Partition function of an Ising antiferromagnet on a prism over a 7-gon

Spins σ = ±1 on sites a to n have H = −ΣJσσ′ over 21 bonds.
J = −1: ab, ag, ah, bc, bi, cd, cj, de, dk, ef, el, fg, fm, gn, hi, hn, ij, jk, kl, lm, mn
Bound ln Z at kT = 2.

Bounds are rounded outwards (lower ones down, upper ones up), and the gaps between them come from the printed numbers.

As a trial state, keep only the tree ag, ah, bi, cd, cj, dk, ef, el, fm, gn, ij, kl, mn. Correlations multiply along it, with t = tanh(1/2) = 0.4621, so the other bonds' J⟨σσ⟩ are: ab via gnmfelkdcji, −t¹²; bc via ij, t³; de via kl, t³; fg via mn, t³; hi via agnmfelkdcj, −t¹²; hn via ag, t³; jk via cd, t³; lm via ef, t³. Gibbs–Bogoliubov adds (6t³ − 2t¹²)/T to 14 ln 2 + 13 ln cosh(1/2), so ln Z ≥ 11.561. Retuning the tree's correlations gives 11.802, with el moving most, to −0.75.

If a random tree contains each bond with probability ρ, then H is the mean of tree models with couplings J/ρ, and convexity bounds ln Z from above. With the two trees
ag, bc, bi, dk, ef, el, gn, hi, hn, ij, jk, kl, lm
ab, ah, cd, cj, de, ef, fg, fm, hn, ij, jk, kl, mn
equally likely, ln Z ≤ 14 ln 2 + 8 ln cosh(1) + 5 ln cosh(1/2) ≤ 13.775. Over all 35,287 spanning trees, ρ is the effective resistance: 41/71 on ah, bi, cj, dk, el, fm, gn; 318/497 on ab, ag, bc, cd, de, ef, fg, hi, hn, ij, jk, kl, lm, mn. That gives 13.556.

Any n sites can hold Σρ ≤ n − 1, and within that limit the best ρ evens out |J|/ρ. The densest part is the whole graph, with Σ|J| = 21 for 13 tree bonds. So ln Z ≤ 14 ln 2 + 13 ln cosh(21/26) ≤ 13.551, whatever the signs.

Splitting Z by the relative signs of some spins merges them into one, which feels the sum of their fields. Each line bounds one branch's ln Z with its own best ρ, after any constant ΣJσσ′/T among the merged spins.
a = i: field −2b − g − 2h − j; 13 ln 2 + 2 ln cosh(1) + 10 ln cosh(17/20) ≤ 13.125
a = −i: field −g + j; 13 ln 2 + 10 ln cosh(3/4) + 2 ln cosh(1/2) ≤ 11.834
a = i = c: field −3b − d − g − 2h − 2j; 12 ln 2 + ln cosh(3/2) + 2 ln cosh(1) + 8 ln cosh(7/8) ≤ 12.7774
a = i = −c: field −b + d − g − 2h; 12 ln 2 + ln cosh(1) + 8 ln cosh(13/16) + 2 ln cosh(1/2) ≤ 11.3846
a = −i = c: field −b − d − g; 12 ln 2 + 8 ln cosh(3/4) + 3 ln cosh(1/2) ≤ 10.7443
a = −i = −c: field b + d − g + 2j; 12 ln 2 + ln cosh(1) + 8 ln cosh(13/16) + 2 ln cosh(1/2) ≤ 11.3846
a = i = c = k: field −3b − 2d − g − 2h − 3j − l; 11 ln 2 + 2 ln cosh(3/2) + 2 ln cosh(1) + 6 ln cosh(11/12) ≤ 12.4341
a = i = c = −k: field −3b − g − 2h − j + l; 11 ln 2 + ln cosh(3/2) + ln cosh(1) + 6 ln cosh(5/6) + 2 ln cosh(1/2) ≤ 11.0333
a = i = −c = k: field −b − g − 2h − j − l; 11 ln 2 + ln cosh(1) + 6 ln cosh(5/6) + 3 ln cosh(1/2) ≤ 10.2980
a = i = −c = −k: field −b + 2d − g − 2h + j + l; 11 ln 2 + 2 ln cosh(1) + 6 ln cosh(11/12) + 2 ln cosh(1/2) ≤ 10.9635
a = −i = c = k: field −b − 2d − g − j − l; 11 ln 2 + ln cosh(1) + 6 ln cosh(5/6) + 3 ln cosh(1/2) ≤ 10.2980
a = −i = c = −k: field −b − g + j + l; 11 ln 2 + 6 ln cosh(3/4) + 4 ln cosh(1/2) ≤ 9.6547
a = −i = −c = k: field b − g + j − l; 11 ln 2 + 6 ln cosh(3/4) + 4 ln cosh(1/2) ≤ 9.6547
a = −i = −c = −k: field b + 2d − g + 3j + l; 11 ln 2 + ln cosh(3/2) + ln cosh(1) + 6 ln cosh(5/6) + 2 ln cosh(1/2) ≤ 11.0333
The table sums Z over these branches and those of further splits, giving each its own retuned tree for the lower bound. The spins are picked greedily for the upper bound, in an untimed search. Gaps are relative to ln Z − 14 ln 2, which by enumeration is 2.847.
spins merged | ln Z ≥ | ln Z ≤ | gap | time
ai | 11.982 | 13.368 | 49% | 0.1 s
aic | 12.083 | 13.265 | 42% | 0.2 s
aick | 12.235 | 13.168 | 33% | 0.4 s
aicke | 12.375 | 13.079 | 25% | 0.6 s
aickef | 12.475 | 12.837 | 13% | 0.8 s
aickefn | 12.542 | 12.660 | 4.1% | 0.5 s
aickefnl | 12.550 | 12.551 | 0.035% | 0.3 s

Of seven rings of 4 bonds, none is frustrated. Enumeration gives the levels −17 (×14), −15 (×28), −13 (×28), −11 (×168), … and ln Z = 12.551. Bethe's choice ρ = 1 gives 12.226, which the bounds already show to be too low. At other temperatures, without branching, ln Z is bounded as follows.
T | tree ≥ | exact | reweighted ≤
8 | 9.80 | 9.87 | 9.97
4 | 10.13 | 10.38 | 10.74
1 | 18.93 | 19.94 | 22.20
1/2 | 35.40 | 36.68 | 42.72